BH⁵⁺ at a bond length of 1.5: a lower bound from the local energy, built term by term

An electron moves around two fixed nuclei on the z axis: A, of charge 5, at z = −0.75, and B, of charge 1, at z = 0.75. The boron nucleus is A, not B. The electron's distances are a from A and b from B. E is the ground-state energy. In atomic units, without the constant Coulomb energy between A and B,
  H = −∇²/2 + V, with V = −5/a − 1/b.
A large variational calculation gives E ≈ −13.1674 (computed), and the continuum starts at 0. The task is to prove a lower bound without a basis set.

The configurations are |a − b| ≤ 1.5 ≤ a + b. Let c = (a² + b² − 2.25)/(2ab), the cosine of the angle between the directions to A and B. The lowest state is unique and has no nodes, so it is a function of a and b. With Δ = ∇²,
  |∇a|² = 1, |∇b|² = 1, ∇a·∇b = c, Δa = 2/a, Δb = 2/b.

The local energy of φ = exp(−S) is
  W = Hφ/φ = V + ΔS/2 − |∇S|²/2.
For any state ψ of this form, integration by parts gives ⟨ψ|H − W|ψ⟩ = ∫|∇ψ − ψ∇φ/φ|²/2 ≥ 0, so E ≥ inf W (Barta's inequality). Here S must be finite inside the region. It may have cusps, but no kink across a surface, which would add a delta function to W. W is concave in the coefficients of S, so optimizing them is a convex problem with one constraint for each configuration, and only a few constraints are active. Adding a multiple of f to S changes W at the rate Δf/2 − ∇S·∇f. It can raise the best bound by at most its coefficient times the sum of these rates, weighted by the active constraints' Lagrange multipliers. Limits are for ε → 0⁺. Where W diverges, the constraint is that its leading coefficient is not negative, and the rates are those of that coefficient. The rates use the printed coefficients. Multipliers and optimized values are only computed. The multipliers add up to 1, apart from those where W diverges, and negligible ones are left out. “Proved” means that W ≥ the bound, with its denominators cleared, was verified rigorously for all configurations by Bernstein subdivision. Proved bounds are rounded down, and the gaps and their percentages come from the bounds and E as printed.

Start with S = αa + βb, for which
  W = (α − 5)/a + (β − 1)/b − α²/2 − β²/2 − αβc.
With β = 1 and α = 5, E ≥ −18 is proved, which leaves a gap of 4.8 to the computed E.
At the optimum, the active constraints are:
  (1) a = 0.5, b = 2 (on the axis, on the side of A): W = −α²/2 − αβ − β²/2 + 2α + β/2 − 21/2, multiplier 1
  (2) a = 1.5 + ε, b = ε (at B): εW → β − 1, multiplier 5.5
  (3) a = ε, b = 1.5 + ε (at A): εW → α − 5, multiplier 4
Constraint (1) lies on a = b − 1.5, where
  W = (β − 1)/b − (α + β)²/2 + 2(α − 5)/(2b − 3).

Each new term comes from a scan of simple ones, with constants sized from the variational wave function. Every candidate in turn is added, with all the coefficients roughly optimized, and one is picked by how much of the gap it closes, with a penalty for a long Δf. The other candidates shown are sampled afterwards, favouring those that gain, but leaving out any that beat it or nearly tie. Pairs of the candidates shown are tried too, though some may be skipped. A pair is kept only if it looks clearly better than those tried that include the term picked and have no tiny coefficient. The search also tries dropping a term that it added earlier, or changing any constant in it. These tries are reported only when they are adopted.

Round 1. About 25 candidates are tried for a term γf, including these:
  f = ln(2 + (a − b)²), Δf = 4(a − b)/(a(2 + (a − b)²)) − 4(a − b)/(b(2 + (a − b)²)) + 4(1 − c)/(2 + (a − b)²) + 8(a − b)²(c − 1)/(2 + (a − b)²)².
  f = (a − b)³, Δf = −6a²/b + 30a + 6b²/a − 30b − 12ac + 12bc.
  f = ln(0.1 + a²), Δf = 6/(0.1 + a²) − 4a²/(0.1 + a²)².
  f = (a − b)⁴, Δf = 8(a − b)³/a − 8(a − b)³/b + 24(1 − c)(a − b)².
  f = ab, Δf = 2a/b + 2b/a + 2c. It makes ε²W → −2γ² at a = 1/ε + 1.5, b = 1/ε, so γ = 0.
  f = ab/(a + b), Δf = −(9ab − 4a⁴ − 4a³b − 4ab³ − 4b⁴)/(2ab(a + b)³).
With all the coefficients optimized again:
  f | rates at (1), (2), (3) | weighted sum | best γ | bound
  ln(2 + (a − b)²) | −1.1, −0.71, −0.71 | −7.8 | −0.69 | −13.25
  (a − b)³ | 10.1, −6.75, 6.75 | −0.025 | no gain (meaning under about 1% of what is left to gain)
  ln(0.1 + a²) | −13, 0, 0 | −13 | no gain
  (a − b)⁴ | −20, −14, −14 | −150 | −0.037 | −13.85
  ab/(a + b) | −2.9, 1, 1 | 6.6 | 1.2 | −13.74
Keep ln(2 + (a − b)²), so that S = αa + βb + γ ln(2 + (a − b)²).
With γ = −0.7, β = 0.53 and α = 4.512, E ≥ −13.257 is proved, which leaves a gap of 0.090.
At the optimum, the active constraints are:
  (1) a = 0.37, b = 1.34 (on the side of A): multiplier 0.654
  (2) a = 0.106, b = 1.606 (on the axis, on the side of A): multiplier 0.34
  (3) a = 1.6, b = 0.1 (on the axis, on the side of B): W = −α²/2 − αβ − β²/2 + 5α/8 + 10β − 225γ/34 − 105/8, multiplier 0.006
Constraint (3) lies on a = 1.5 + b, where
  W = (17β − 12γ − 17)/(17b) − (α + β)²/2 + 2(17α + 12γ − 85)/(17(3 + 2b)).

Round 2. About 25 candidates are tried for a term δf, including these:
  f = b/(1 + a), Δf = 2/(b(1 + a)) − 2b/(a(1 + a)²) − 2c/(1 + a)² + 2b/(1 + a)³.
  f = ln(1 + a² + b²), Δf = (21 + 4a² + 4b²)/(1 + a² + b²)².
  f = (a − b)⁴.
  f = ln(10 + a² + b²), Δf = (129 + 4a² + 4b²)/(10 + a² + b²)².
With all the coefficients optimized again:
  f | rates at (1), (2), (3) | weighted sum | best δ | bound
  b/(1 + a) | 4.0, −9.4, 1.8 | −0.57 | −0.016 | −13.249
  ln(1 + a² + b²) | 1.81, −3.59, −3.57 | −0.058 | no gain
  (a − b)⁴ | 31, −120, −130 | −21 | −0.0021 | −13.226
  ln(10 + a² + b²) | 0.515, −0.932, −0.923 | 0.014 | no gain
Keep (a − b)⁴, so that S = αa + βb + γ ln(2 + (a − b)²) + δ(a − b)⁴.
With δ = −0.002, γ = −0.66, β = 0.52 and α = 4.511, E ≥ −13.228 is proved, which leaves a gap of 0.061.
At the optimum, the active constraints are:
  (1) a = 0.265, b = 1.445 (on the side of A): multiplier 0.774
  (2) a = 0.107, b = 1.607 (on the axis, on the side of A): multiplier 0.22
  (3) a = 1.6, b = 0.1 (on the axis, on the side of B): multiplier 0.006

Round 3. Try other constants in the term ln(2 + (a − b)²), written as ln((a − b)² + k):
  k = 0.3: −13.387
  k = 1: −13.212
  k = 5: −13.261
  k = 10: −13.272
Keep k = 1, so that S = αa + βb + γ ln(1 + (a − b)²) + δ(a − b)⁴.
With δ = −0.0066, γ = −0.44, β = 0.516 and α = 4.514, E ≥ −13.213 is proved, which leaves a gap of 0.046.
At the optimum, the active constraints are:
  (1) a = 0.166, b = 1.547 (on the side of A): multiplier 0.737
  (2) a = 0.481, b = 1.233 (on the side of A): multiplier 0.26
  (3) a = 1.6, b = 0.1 (on the axis, on the side of B): multiplier 0.003

Round 4. About 19 candidates are tried for a term ηf, including these:
  f = ln(a + b), Δf = 2/(a(a + b)) + 2/(b(a + b)) − 2(1 + c)/(a + b)².
  f = ab/(a + b).
  f = b/(0.3 + a), Δf = 2/(b(0.3 + a)) − 2b/(a(0.3 + a)²) − 2c/(0.3 + a)² + 2b/(0.3 + a)³.
  f = a/(a + b), Δf = 2/(a(a + b)) − 2(2 + c)/(a + b)² − 2a/(b(a + b)²) + 4a(1 + c)/(a + b)³.
  f = ln(0.3 + a²), Δf = 6/(0.3 + a²) − 4a²/(0.3 + a²)².
  f = b²/(5 + b), Δf = 6/(5 + b) − 6b/(5 + b)² + 2b²/(5 + b)³.
  f = ab. It makes ε²W → −2η² at a = 1/ε + 1.5, b = 1/ε, so η = 0.
With all the coefficients optimized again:
  f | rates at (1), (2), (3) | weighted sum | best η | bound
  ln(a + b) | −0.47, −0.21, −0.36 | −0.40 | −0.046 | −13.195
  ab/(a + b) | 0.37, −1.7, 3.9 | −0.16 | −0.031 | −13.209
  b/(0.3 + a) | 4.3, 13, 2.5 | 6.6 | 0.0011 | −13.206
  a/(a + b) | 0.23, −1.7, −2.3 | −0.28 | −0.035 | −13.206
  ln(0.3 + a²) | 3.6, −4.9, −5.2 | 1.4 | 0.0078 | −13.203
  b²/(5 + b) | −0.346, 1.10, 0.381 | 0.032 | 0.10 | −13.209
Keep ln(a + b), so that S = αa + βb + γ ln(1 + (a − b)²) + δ(a − b)⁴ + η ln(a + b).
With η = −0.046, δ = −0.0066, γ = −0.44, β = 0.545 and α = 4.54, E ≥ −13.196 is proved, which leaves a gap of 0.029.
The search went further, but those steps are left out, as each gained little or was not proved.

In all, S = 4.54a + 0.545b − 0.44 ln(1 + (a − b)²) − 0.0066(a − b)⁴ − 0.046 ln(a + b)
gives E ≥ −13.196. The gap is 0.59% of the first one, and 0.22% of the binding energy. Optimized, all the terms give −13.195, and leaving out one that was added earlier would give:
  without ln(1 + (a − b)²): −13.83
  without (a − b)⁴: −13.47